The magnetization curve of a spin-(½, 1, ½, ½) Heisenberg strip with four sites and two triangles per cell

Each cell n ∈ ℤ has spins aₙ, bₙ, cₙ and dₙ of lengths ½, 1, ½ and ½ (ħ = 1), and

H = H₀ − h Sᶻ_total, with H₀ = Σₙ [0.25 (aₙ·bₙ + bₙ·dₙ + bₙ·cₙ + bₙ·bₙ₊₁) + aₙ·cₙ + cₙ·dₙ].

Bound M, the ground state's Sᶻ per cell, for h ≥ 0.

Bounds on energies, M and h are rounded outwards (lower ones down, upper ones up).

Let e(h) be the ground-state energy per cell. At h = 1.6, the translates of

K = 0.25 a₁·b₁ + 0.25 b₁·d₁ + a₁·c₁ + c₁·d₁ + 0.25 b₁·c₁ + 0.25 b₁·b₂ − 1.6 aᶻ₁ − 0.8 bᶻ₁ − 0.8 bᶻ₂ − 1.6 cᶻ₁ − 1.6 dᶻ₁

add up to H. The cluster also holds a₂, which this operator leaves free but the sectors count. The lowest sectors of K begin at −2.813 for total Sᶻ = 1 (30 states), −3.025 for 2 (17), −3.025 for 3 (6) and −2.875 for 4 (1). So e(1.6) ≥ −3.025.

Below, L ≤ e comes in the same way from clusters of up to ten spins, with optimized weights. A matrix-product state with ⟨H₀⟩ ≤ ε and magnetization m (both rounded safely) gives e ≤ U = ε − hm, rounded up. Reversing all spins shows that M ≥ 0 for h > 0. A ground state at h is a trial state at h′, so (h′ − h)M ≤ U(h) − L(h′), and the best h′ on each side gives the last column. A cluster certificate proves M = 2.5 for h > 1.751.

h | ε | m | U | L | proved M
0 | −1.5051 | 0 | −1.5051 | −1.536 | within ±0.30
0.2 | −1.4735 | 0.2735 | −1.5282 | −1.564 | 0 to 0.61
0.4 | −1.3874 | 0.5678 | −1.6145 | −1.65 | 0.25 to 0.85
0.6 | −1.2768 | 0.7899 | −1.7507 | −1.79 | 0.50 to 1.02
0.8 | −1.1243 | 1.0076 | −1.9303 | −1.954 | 0.70 to 1.24
1 | −0.9321 | 1.2214 | −2.1535 | −2.179 | 0.99 to 1.36
1.2 | −0.62499 | 1.5 | −2.42499 | −2.42501 | 1.22 to 1.51
1.4 | −0.62499 | 1.5 | −2.72499 | −2.72501 | 1.49990 to 1.50005
1.6 | −0.62499 | 1.5 | −3.02499 | −3.025 | 1.49 to 1.76
1.8 | 1.125 | 2.5 | −3.375 | −3.375 | 2.5

The trial energy −0.62499 − 1.5h exceeds L(1.2) by at most 0.00002 and L(1.6) by at most 0.00001, so 1.5 − 0.00002/(h − 1.2) ≤ M ≤ 1.5 + 0.00001/(1.6 − h) in between. For 1.3 ≤ h ≤ 1.5, this keeps M within 1.49980 to 1.50010, where 3/2 is 3/5 of saturation. The trial state at h = 1.2 has, averaged over n, ⟨aᶻₙ⟩ = 0.333, ⟨bᶻₙ⟩ = 1.000, ⟨cᶻₙ⟩ = −0.167, ⟨dᶻₙ⟩ = 0.333, ⟨aₙ·bₙ⟩ = 0.333, ⟨bₙ·dₙ⟩ = 0.333, ⟨aₙ·cₙ⟩ = −0.500, ⟨cₙ·dₙ⟩ = −0.500, ⟨bₙ·cₙ⟩ = −0.167 and ⟨bₙ·bₙ₊₁⟩ = 1.000.

At h = 1.4, the rows 1.2 and 1.6 give (−2.42501 + 2.72499)/0.2 ≤ M ≤ (−2.72499 + 3.025)/0.2.

The rounded table can't prove an exactly flat plateau, but it limits how wide one can be. A state of magnetization M has ⟨H₀⟩ ≥ L + hM for every row of the first table. To be a ground state it must lie at or below every trial energy, which is possible only between the fields listed here for chosen values of M.

M | ⟨H₀⟩ ≥ | lowest h | highest h
1/2 | −1.45 | (−1.45 + 1.5051)/0.5 ≥ 0.11 | (−1.2768 + 1.45)/(0.7899 − 0.5) ≤ 0.60
3/2 | −0.625 | (−0.625 + 0.9321)/(1.5 − 1.2214) ≥ 1.10 | (1.125 + 0.625)/(2.5 − 1.5) ≤ 1.75